A bound from hypervirial identities for a quartic-plus-sextic potential in four dimensions

(a) A particle in four dimensions has H = −∇² + V with V = 9r⁶ + r⁴/2 (ħ²/2m = 1). E₀ is its lowest energy with angular momentum ℓ = 1. Bound E₀ from below using only the relations between the moments of an eigenstate.
(b) As in (a), with ℓ = 2.
(c) As in (a), with ℓ = 3.

Bounds are rounded outwards (lower ones down, upper ones up). Gaps and percentages come from the rounded numbers as printed.

(a) Writing ψ = rYf(r), with Y a spherical harmonic, makes f a radial function in 6 dimensions, with ∇²f = f″ + 5f′/r and weight r⁵.

In an eigenstate the commutator of H with rⁿ⁺¹ d/dr averages to zero. Eliminating f′² by the equation of motion leaves E⟨rⁿ⟩ = ⟨rⁿV + rⁿ⁺¹V′/(2n + 2)⟩ − (n(n − 4)(n + 4)/(4(n + 1)))⟨rⁿ⁻²⟩. A combination of these reads E⟨w⟩ = ⟨wU⟩, and if its weight w(r) is positive then E ≥ inf U.

Here
  n = 2: E⟨r²⟩ = ⟨18r⁸ + 5r⁶/6 + 2⟩
The weight w = r² gives wU = 18r⁸ + 5r⁶/6 + 2, and
  r²(U − 39/8) = 18r⁸ + 5r⁶/6 − 39r²/8 + 2 = (r² − 1/2)²(18r⁴ + 25r²/2 + 8) + 19r⁶/3 ≥ 0
so E₀ ≥ 39/8 > 4.87.

Add
  n = 4: E⟨r⁴⟩ = ⟨72r¹⁰/5 + 7r⁸/10⟩
  n = 6: E⟨r⁶⟩ = ⟨90r¹²/7 + 9r¹⁰/14 − 30r⁴/7⟩
The weight w = r⁶ − 2r⁴ + 9r²/8 = r²(r² − 1)² + r²/8 gives wU = 90r¹²/7 − 1971r¹⁰/70 + 377r⁸/20 + 15r⁶/16 − 30r⁴/7 + 9/4, and
  r²(8r⁴ − 16r² + 9)(U − 9) = 720r¹²/7 − 7884r¹⁰/35 + 754r⁸/5 − 129r⁶/2 + 768r⁴/7 − 81r² + 18 = (r² − 1/2)²[(r² − 1)²(720r⁴/7 + 2916r²/35 + 2326/35) + 68r²/5 + 194/35] + 67r⁶/14 + 73r⁴/70 ≥ 0
so E₀ ≥ 9.

Upper bound. The mean energy of any trial state is at least E₀. The state f = e^(−ar²/2) has ⟨rⁿ⁺²⟩/⟨rⁿ⟩ = (n + 6)/(2a), and kinetic energy 3a. So ⟨H⟩ = 3a + 540/a³ + 6/a², which has a minimum near a = 4.86, and a = 5 gives E₀ ≤ 15 + 108/25 + 6/25 = 489/25 = 19.56.

A more flexible state does better. Take f = (1 + 4r²)φ with φ = e^(−7r²/2), so that f′/φ = r − 28r³. Averaging over the normalized φ², ⟨rⁿ⁺²⟩/⟨rⁿ⟩ = (n + 6)/14, so ⟨r²⟩ = 3/7, ⟨r⁴⟩ = 12/49, ⟨r⁶⟩ = 60/343, ⟨r⁸⟩ = 360/2401 and ⟨r¹⁰⟩ = 360/2401. Then
  norm = ⟨16r⁴ + 8r² + 1⟩ = 192/49 + 24/7 + 1 = 409/49
  kinetic = ⟨784r⁶ − 56r⁴ + r²⟩ = 960/7 − 96/7 + 3/7 = 867/7
  potential = ⟨144r¹⁰ + 80r⁸ + 13r⁶ + r⁴/2⟩ = 51840/2401 + 28800/2401 + 780/343 + 6/49 = 12342/343
and E₀ ≤ (867/7 + 12342/343)/(409/49) = 54825/2863 < 19.15.

So 9.00 ≤ E₀ ≤ 19.15, a gap of 53% of the height above the bottom of the well. Numerically (uncertified) E₀ ≈ 19.011. On the same scale the lower bounds 4.87 and 9.00 miss it by 74% and 53%, and the upper bounds 19.56 and 19.15 by 2.9% and 0.73%.

(b) Writing ψ = r²Yf(r), with Y a spherical harmonic, makes f a radial function in 8 dimensions, with ∇²f = f″ + 7f′/r and weight r⁷.

Eliminating f′² by the equation of motion leaves E⟨rⁿ⟩ = ⟨rⁿV + rⁿ⁺¹V′/(2n + 2)⟩ − (n(n − 6)(n + 6)/(4(n + 1)))⟨rⁿ⁻²⟩.

Here
  n = 2: E⟨r²⟩ = ⟨18r⁸ + 5r⁶/6 + 16/3⟩
The weight w = r² gives wU = 18r⁸ + 5r⁶/6 + 16/3, and
  r²(U − 51/4) = 18r⁸ + 5r⁶/6 − 51r²/4 + 16/3 = (r² − 1/2)²(18r⁴ + 113r²/6 + 21/16) + (625/48)(r² − 31/50)² ≥ 0
so E₀ ≥ 51/4 = 12.75.

Upper bound. The state f = e^(−ar²/2) has ⟨rⁿ⁺²⟩/⟨rⁿ⟩ = (n + 8)/(2a), and kinetic energy 4a. So ⟨H⟩ = 4a + 1080/a³ + 10/a², which has a minimum near a = 5.38, and a = 5 gives E₀ ≤ 20 + 216/25 + 2/5 = 726/25 = 29.04.

A more flexible state does better. Take f = (1 + 7r²/2)φ with φ = e^(−7r²/2), so that f′/φ = −49r³/2. Averaging over the normalized φ², ⟨rⁿ⁺²⟩/⟨rⁿ⟩ = (n + 8)/14, so ⟨r²⟩ = 4/7, ⟨r⁴⟩ = 20/49, ⟨r⁶⟩ = 120/343, ⟨r⁸⟩ = 120/343 and ⟨r¹⁰⟩ = 960/2401. Then
  norm = ⟨49r⁴/4 + 7r² + 1⟩ = 5 + 4 + 1 = 10
  kinetic = ⟨2401r⁶/4⟩ = 210
  potential = ⟨441r¹⁰/4 + 553r⁸/8 + 25r⁶/2 + r⁴/2⟩ = 2160/49 + 1185/49 + 1500/343 + 10/49 = 24985/343
and E₀ ≤ (210 + 24985/343)/10 = 19403/686 < 28.29.

So 12.75 ≤ E₀ ≤ 28.29, a gap of 55% of the height above the bottom of the well. Numerically (uncertified) E₀ ≈ 28.162. On the same scale the lower bound misses it by 55%, and the upper bounds 29.04 and 28.29 by 3.1% and 0.45%.

(c) Writing ψ = r³Yf(r), with Y a spherical harmonic, makes f a radial function in 10 dimensions, with ∇²f = f″ + 9f′/r and weight r⁹.

Eliminating f′² by the equation of motion leaves E⟨rⁿ⟩ = ⟨rⁿV + rⁿ⁺¹V′/(2n + 2)⟩ − (n(n − 8)(n + 8)/(4(n + 1)))⟨rⁿ⁻²⟩.

Here
  n = 2: E⟨r²⟩ = ⟨18r⁸ + 5r⁶/6 + 10⟩
The weight w = r² gives wU = 18r⁸ + 5r⁶/6 + 10, and
  r²(U − 119/6) = 18r⁸ + 5r⁶/6 − 119r²/6 + 10 = (r² − 2/3)²(18r⁴ + 183r²/8 + 45/2) + 47r⁶/24 ≥ 0
so E₀ ≥ 119/6 > 19.83.

Upper bound. Take f = φ = r² e^(−4r²), so that f′/φ = 2/r − 8r. Averaging over the normalized φ², ⟨rⁿ⁺²⟩/⟨rⁿ⟩ = (n + 14)/16, so ⟨1/r²⟩ = 4/3, ⟨r²⟩ = 7/8, ⟨r⁴⟩ = 7/8 and ⟨r⁶⟩ = 63/64. Then
  kinetic = ⟨64r² − 32 + 4/r²⟩ = 56 − 32 + 16/3 = 88/3
  potential = ⟨9r⁶ + r⁴/2⟩ = 567/64 + 7/16 = 595/64
and E₀ ≤ 88/3 + 595/64 = 7417/192 < 38.64.

So 19.83 ≤ E₀ ≤ 38.64, a gap of 49% of the height above the bottom of the well. Numerically (uncertified) E₀ ≈ 38.390. On the same scale the lower bound misses it by 48%, and the upper by 0.65%.